Power iteration with two-sided bounds for the four-state quantum Potts model on a square

The bonds ⟨ij⟩ are 1–2, 1–4, 2–3, 3–4. Each site has one of four colours. A bond with equal colours has energy J, and each change of one site's colour has amplitude −h. Enclose the lowest eigenvalue E₀ for
  (a) J = 3; h = 1
  (b) J = −1; h = 1
  (c) J = 2; h = 1

Bounds are rounded outwards (lower ones down, upper ones up). Percentages come from the rounded numbers as printed.

(a) No off-diagonal element is positive, so by Perron–Frobenius some ground state is nonnegative and has every symmetry. Up to the site permutations (1 2 3 4) and (1 3), and renaming the colours, the amplitudes (with their weights) are ψ₁ on AAAA (4), ψ₂ on AAAB (48), ψ₃ on AABB (24), ψ₄ on AABC (96), ψ₅ on ABAB (12), ψ₆ on ABAC (48), ψ₇ on ABCD (24). The weight w counts the configurations that share an amplitude. H is symmetric for the squared norm Σ wψ², and ⟨H⟩ = Σ wψ(Hψ)/Σ wψ². On the amplitudes, H acts as
  (Hψ)₁ = 12ψ₁ − 12ψ₂
  (Hψ)₂ = −ψ₁ + 4ψ₂ − 2ψ₃ − 4ψ₄ − ψ₅ − 2ψ₆
  (Hψ)₃ = −4ψ₂ + 6ψ₃ − 8ψ₄
  (Hψ)₄ = −2ψ₂ − 2ψ₃ − ψ₄ − 2ψ₆ − 2ψ₇
  (Hψ)₅ = −4ψ₂ − 8ψ₆
  (Hψ)₆ = −2ψ₂ − 4ψ₄ − 2ψ₅ − 2ψ₆ − 2ψ₇
  (Hψ)₇ = −8ψ₄ − 4ψ₆

For any positive ψ, E₀ lies between the least and the greatest ratio Hψ/ψ (Collatz–Wielandt), taken entry by entry. A well-chosen constant minus H amplifies the ground state. Apply 7 − H repeatedly, removing common factors. Each row gives valid bounds, rounded outwards, with the first entry that sets each, and the best are kept:
ψ | Hψ | least ratio | greatest ratio
(1, 1, 1, 1, 1, 1, 1) | (0, −6, −6, −9, −12, −12, −12) | −12.0000 (ψ₅) | 0.0000 (ψ₁)
(7, 13, 13, 16, 19, 19, 19) | (−72, −102, −102, −144, −204, −204, −204) | −10.7369 (ψ₅) | −7.8461 (ψ₂)
(121, 193, 193, 256, 337, 337, 337) | (−864, −1770, −1662, −2376, −3468, −3432, −3396) | −10.2909 (ψ₅) | −7.1404 (ψ₁)
The last ψ has ⟨H⟩ = −179913888/18571744 ≤ −9.6875.

Hence −10.2909 ≤ E₀ ≤ −9.6875, a gap of 6.2% of the trial energy's depth below the best unsymmetrized configuration (at 0). Numerically (uncertified) E₀ ≈ −9.7206, so the lower bound has 95% of the slack.

(b) Now
  (Hψ)₁ = −4ψ₁ − 12ψ₂
  (Hψ)₂ = −ψ₁ − 4ψ₂ − 2ψ₃ − 4ψ₄ − ψ₅ − 2ψ₆
  (Hψ)₃ = −4ψ₂ − 2ψ₃ − 8ψ₄
  (Hψ)₄ = −2ψ₂ − 2ψ₃ − 5ψ₄ − 2ψ₆ − 2ψ₇
  (Hψ)₅ = −4ψ₂ − 8ψ₆
  (Hψ)₆ = −2ψ₂ − 4ψ₄ − 2ψ₅ − 2ψ₆ − 2ψ₇
  (Hψ)₇ = −8ψ₄ − 4ψ₆

Apply −4 − H repeatedly:
ψ | Hψ | least ratio | greatest ratio
(1, 1, 1, 1, 1, 1, 1) | (−16, −14, −14, −13, −12, −12, −12) | −16.0000 (ψ₁) | −12.0000 (ψ₅)
(12, 10, 10, 9, 8, 8, 8) | (−168, −132, −132, −117, −104, −104, −104) | −14.0000 (ψ₁) | −13.0000 (ψ₄)
(120, 92, 92, 81, 72, 72, 72) | (−1584, −1212, −1200, −1061, −944, −940, −936) | −13.2000 (ψ₁) | −13.0000 (ψ₇)
The last ψ has ⟨H⟩ = (−760320 − 5352192 − 2649600 − 8250336 − 815616 − 3248640 − 1617408)/(57600 + 406272 + 203136 + 629856 + 62208 + 248832 + 124416) ≤ −13.1004.

Hence −13.2 ≤ E₀ ≤ −13.1004, a gap of 1.1% of the trial energy's depth below the best unsymmetrized configuration (at −4). Numerically E₀ ≈ −13.1008, so the lower bound has over 99% of the slack.

(c) Now
  (Hψ)₁ = 8ψ₁ − 12ψ₂
  (Hψ)₂ = −ψ₁ + 2ψ₂ − 2ψ₃ − 4ψ₄ − ψ₅ − 2ψ₆
  (Hψ)₃ = −4ψ₂ + 4ψ₃ − 8ψ₄
  (Hψ)₄ = −2ψ₂ − 2ψ₃ − 2ψ₄ − 2ψ₆ − 2ψ₇
  (Hψ)₅ = −4ψ₂ − 8ψ₆
  (Hψ)₆ = −2ψ₂ − 4ψ₄ − 2ψ₅ − 2ψ₆ − 2ψ₇
  (Hψ)₇ = −8ψ₄ − 4ψ₆

Apply 4 − H repeatedly:
ψ | Hψ | least ratio | greatest ratio
(1, 1, 1, 1, 1, 1, 1) | (−4, −8, −8, −10, −12, −12, −12) | −12.0000 (ψ₅) | −4.0000 (ψ₁)
(4, 6, 6, 7, 8, 8, 8) | (−40, −56, −56, −70, −88, −88, −88) | −11.0000 (ψ₅) | −9.3333 (ψ₂)
(28, 40, 40, 49, 60, 60, 60) | (−256, −404, −392, −498, −640, −636, −632) | −10.6667 (ψ₅) | −9.1428 (ψ₁)
(184, 282, 276, 347, 440, 438, 436) | (−1912, −2876, −2800, −3558, −4632, −4580, −4528) | −10.5273 (ψ₅) | −10.1449 (ψ₃)
The last ψ has ⟨H⟩ = −345535936/33434080 ≤ −10.3348.

Hence −10.5273 ≤ E₀ ≤ −10.3348, a gap of 1.9% of the trial energy's depth below the best unsymmetrized configuration (at 0). Numerically E₀ ≈ −10.3365, so the lower bound has over 99% of the slack.